³¹P in Elliott's model with Majorana exchange and spin–orbit coupling: Casimir bounds

³¹P is modelled as seven protons and eight neutrons in the sd shell, a finite basis of six oscillator orbitals, outside ¹⁶O. In MeV,
H = −0.05 Q·Q − 0.5 M − 2 Σl·s,
where Q = Σ √(16π/5) r²Y₂ is Elliott's quadrupole operator within the shell (oscillator length 1), M sums the exchange of positions over all pairs, and Σl·s is the spin–orbit coupling. Bound the ground-state energy E.

Bounds are rounded outwards (lower ones down, upper ones up). Gaps come from the printed numbers.

E is at least the sum of the terms' separate minima, which group theory bounds. Q·Q = 4C − 3L(L + 1) ≤ 4C, with the SU(3) Casimir C = λ² + μ² + λμ + 3λ + 3μ. The orbital symmetry is a Young diagram of 15 boxes, with at most four columns (for the four spin–isospin states). Its greatest C comes from giving its rows to orbitals (n_z, n_x, n_y) in an extreme order, with λ = Σ(n_z − n_x) and μ = Σ(n_x − n_y). For [4 4 4 3],
4·(2,0,0) + 4·(1,1,0) + 4·(0,2,0) + 3·(1,0,1) = (15, 12, 3), so (λ, μ) = (3, 9) and C = 153.
Another order gives 4·(2,0,0) + 4·(1,1,0) + 4·(1,0,1) + 3·(0,2,0) = (16, 10, 4), so (λ, μ) = (6, 6) and C = 144.
M is fixed by the diagram, as pairs in a row minus pairs in a column: 21 − 21 = 0.
The best eight of the 14 diagrams are:
diagram | quanta | (λ, μ) | C | M | −0.2 C − 0.5 M
[4 4 4 3] | (15, 12, 3) | (3, 9) | 153 | 0 | −30.6
[4 4 4 2 1] | 4·(2,0,0) + 4·(1,1,0) + 4·(0,2,0) + 2·(1,0,1) + (0,1,1) = (14, 13, 3) | (1, 10) | 144 | −3 | −27.3
[4 4 3 3 1] | 4·(2,0,0) + 4·(1,1,0) + 3·(1,0,1) + 3·(0,2,0) + (0,1,1) = (15, 11, 4) | (4, 7) | 126 | −5 | −22.7
[4 4 3 2 2] | 4·(2,0,0) + 4·(1,1,0) + 3·(0,2,0) + 2·(1,0,1) + 2·(0,1,1) = (14, 12, 4) | (2, 8) | 114 | −7 | −19.3
[4 4 4 1 1 1] | 4·(2,0,0) + 4·(1,1,0) + 4·(1,0,1) + (0,2,0) + (0,1,1) + (0,0,2) = (16, 7, 7) | (9, 0) | 108 | −6 | −18.6
[4 4 3 2 1 1] | 4·(2,0,0) + 4·(1,1,0) + 3·(1,0,1) + 2·(0,2,0) + (0,1,1) + (0,0,2) = (15, 9, 6) | (6, 3) | 90 | −9 | −13.5
[4 3 3 3 2] | 4·(2,0,0) + 3·(1,1,0) + 3·(1,0,1) + 3·(0,2,0) + 2·(0,1,1) = (14, 11, 5) | (3, 6) | 90 | −10 | −13
[4 4 2 2 2 1] | 4·(2,0,0) + 4·(1,1,0) + 2·(1,0,1) + 2·(0,2,0) + 2·(0,1,1) + (0,0,2) = (14, 10, 6) | (4, 4) | 72 | −12 | −8.4

Next, l·s is 1 in d5/2, 0 in s1/2 and −3/2 in d3/2. Filling in that order with protons and with neutrons, Σl·s ≤ [6·1 + 1·0] + [6·1 + 2·0] = 12. Together, E ≥ −30.6 − 2·12 = −54.6 MeV.

The density-matrix conditions DQG (⟨O†O⟩ ≥ 0 for O quadratic in the nucleon operators) and T1, T2 (⟨O†O + OO†⟩ ≥ 0 for cubic O), averaged over isospin with ⟨T²⟩ ≥ 3/4, treat the terms together. The caps Q·Q ≤ 612, M ≤ 0 and Σl·s ≤ 12 can be added to them. Gaps to the best upper bound are shares of the quadrupole energy's cap, 30.6 MeV, and the relaxations' means are uncertified.
method | bound | gap | ⟨Q·Q⟩ | ⟨M⟩ | ⟨Σl·s⟩ | time
separate minima | ≥ −54.60 | 67% | – | – | – | –
DQG | ≥ −44.30 | 33% | 788.27 | 0.60 | 2.29 | 50 ms
DQG, caps | ≥ −41.34 | 23% | 612.00 | −1.50 | 5.74 | 50 ms
DQG, T1, T2 | ≥ −37.96 | 12% | 595.33 | −0.54 | 4.23 | 0.5 s
DQG, T1, T2, caps | ≥ −37.96 | 12% | 595.32 | −0.54 | 4.23 | 0.7 s
Hartree–Fock | ≤ −30.94 | – | 478.36 | −1.68 | 3.93 | 0.2 s
diagonalization | ≤ −34.24 | – | 544.09 | −1.38 | 3.86 | 6 s

The DQG optimum exceeds Q·Q's cap by 176.27 and M's cap by 0.6. Adding one cap alone raises its bound to −41.34 for Q·Q and −44.11 for M, and the other changes nothing to these digits. With T1 and T2, the caps add nothing to these digits. In the best trial state, the terms fall short of their caps by 0.05·(612 − 544.09) ≈ 3.40 MeV (Q·Q), 0.5·(0 − (−1.38)) ≈ 0.69 MeV (M) and 2·(12 − 3.86) ≈ 16.28 MeV (Σl·s). In all, −37.96 ≤ E ≤ −34.24 MeV, with the lower bound from the row for DQG, T1 and T2, whose own certificate isn't printed. Since no other term can pass its cap, the ground state has ⟨Q·Q⟩ ≥ (34.24 − 0.5·0 − 2·12)/0.05 ≥ 204.